Ground-state bootstrap of a double well coupled to two harmonic modes

On the whole of ℝ³, with ħ = 1, H = ½(p_x² + p_y² + p_z²) + V and
  V = 0.25(x² − 1)² + (y − x)² + 3z² + 3x²z².
Bound the ground energy E₀ on both sides.

Bounds, including derived ones, are rounded outwards (lower ones down, upper ones up). Widths, growth factors and percentages come from the printed numbers, and keep two significant digits.

Expanded, V = 0.25x⁴ + 3x²z² + 0.5x² − 2xy + y² + 3z² + 0.25. The ground state is invariant under z → −z and (x, y) → (−x, −y). The partial derivatives of V are
  V_x = x³ + 6xz² + x − 2y
  V_y = −2x + 2y
  V_z = 6x²z + 6z
Stationarity, ⟨[H, O]⟩ = 0, gives
  O = xp_x: ⟨p_x²⟩ = ⟨x⁴⟩ + 6⟨x²z²⟩ + ⟨x²⟩ − 2⟨xy⟩
  O = yp_y: ⟨p_y²⟩ = −2⟨xy⟩ + 2⟨y²⟩
  O = zp_z: ⟨p_z²⟩ = 6⟨x²z²⟩ + 6⟨z²⟩
  O = xp_y − yp_x: −⟨x³y⟩ − 6⟨xyz²⟩ − 2⟨x²⟩ + ⟨xy⟩ + 2⟨y²⟩ = 0
So E₀ = ⟨ε⟩, with ε = 0.75x⁴ + 9x²z² + x² − 4xy + 2y² + 6z² + 0.25.

Every state has ⟨O†O⟩ ≥ 0, and the ground state also has ⟨O†[H, O]⟩ ≥ 0, as O cannot lower its energy. For O = ∂_x + W, with a polynomial W, these are ⟨P⟩ ≥ 0 and ⟨N⟩ ≥ 0, where
  P = xV_x + W² − W_x, N = ½V_xx − 2WV_x + 0.5|∇W|², and likewise in the other variables.

From below:
  O = ∂_x + 1.1x − 0.8y: P₁ = x⁴ + 6x²z² + 2.21x² − 3.76xy + 0.64y² − 1.1
  O = ∂_y − 0.8x + y: P₂ = 0.64x² − 3.6xy + 3y² − 1
  O = ∂_z + 2.3z: P₃ = 6x²z² + 11.29z² − 2.3
  ε − 0.5P₁ − 0.5P₂ − 0.5P₃ = 0.25x⁴ + 3x²z² − 0.425x² − 0.32xy + 0.18y² + 0.355z² + 2.45
This equals 2.1 + 0.355z² + 3x²z² + Σ vᵀGv, where the positive pivots of G's Gaussian elimination show that it is a sum of squares:
  v = (x², 1), G = [0.25, −0.285; −0.285, 0.35], pivots ≈ 0.25, 0.025
  v = (y, x), G = [0.18, −0.16; −0.16, 0.145], pivots ≈ 0.18, 0.0028
Hence E₀ ≥ 2.1.

Give weight 1 to x and z and weight 2 to y and each momentum. Both conditions, for all O up to a total weight, and stationarity, for products of two such O, form a semidefinite program in the moments. Its least and greatest ⟨H⟩ bound E₀, and its duals are checked exactly. The width between the bounds is relative to the zero-point energy, E₀ − min V ≈ 2.80.

constraints | free moments | lower | upper | width | seconds
⟨V⟩ with position moments only | 7 | 0 | none | — | 0.08
weight 2, without ⟨O†[H, O]⟩ ≥ 0 | 7 | 2.29 | none | — | 0.08
weight 2 (10 operators) | 7 | 2.29 | 3.62 | 0.48 | 0.1
weight 3 (22 operators) | 21 | 2.7936 | 2.843 | 0.018 | 0.2
weight 4 (49 operators) | 39 | 2.798072 | 2.79831 | 8.5×10⁻⁵ | 0.5
weight 5 (91 operators) | 84 | 2.79810694 | 2.7981091 | 7.7×10⁻⁷ | 3
weight 6 (168 operators) | 134 | 2.79810744 | 2.79810746 | 7.1×10⁻⁹ | 31

Trial states give E₀ ≤ 2.986 (Hartree product) and E₀ ≤ 2.79810745 (24 oscillator states a variable). The bootstrap's upper bound passes the first at weight 3.

With constraints left out at weight 4, each bound's distance from the opposite end of the best interval, [2.79810744, 2.79810745], grows by the factor in brackets:

restriction | lower | upper
momenta appear in no product | 2.787 (×310) | 3.13 (×1600)
no product of two momenta | 2.79767 (×12) | 2.79907 (×4.8)
⟨O†O⟩ only to weight 3 | 2.7969 (×34) | 2.8060 (×39)
no O of weight 4 acts on x | 2.7963 (×51) | 2.819 (×100)
no O of weight 4 acts on y | 2.79779 (×9.0) | 2.7999 (×8.8)

The same constraints bound other means. The further columns are uncertified.

mean of | certified at weight 4 | a loose optimum at weight 2, without ⟨O†[H, O]⟩ ≥ 0 | Hartree product state
x² | [0.42308, 0.42391] | 1.121 | 0.29
y² | [0.55192, 0.55262] | 1.18 | 0.35
z² | [0.17570, 0.17584] | 0.20 | 0.18
xy | [0.24606, 0.24681] | 0.90 | 0 within 10⁻⁴
y²z² | [0.09279, 0.09289] | not fixed | 0.063
x²z² | [0.06432, 0.06451] | 0 within 10⁻⁴ | 0.053
x⁴ | [0.4947, 0.4959] | 1.257 | 0.25
p_x² | [0.81236, 0.81255] | 0.58 | 0.86

The loose optimum has ⟨x⁴⟩/⟨x²⟩² = 1.00, as if |x| took a single value, while the true ratio is in [2.752, 2.771]. The variance of y is at least 0.551, so the dipole sum rule makes its polarizability at least 4 × 0.551² ≥ 1.214. A Gaussian with variances 0.29, 0.35 and 0.18 gives E₀ ≤ 2.988, above the best upper bound by 6.8% of the zero-point energy.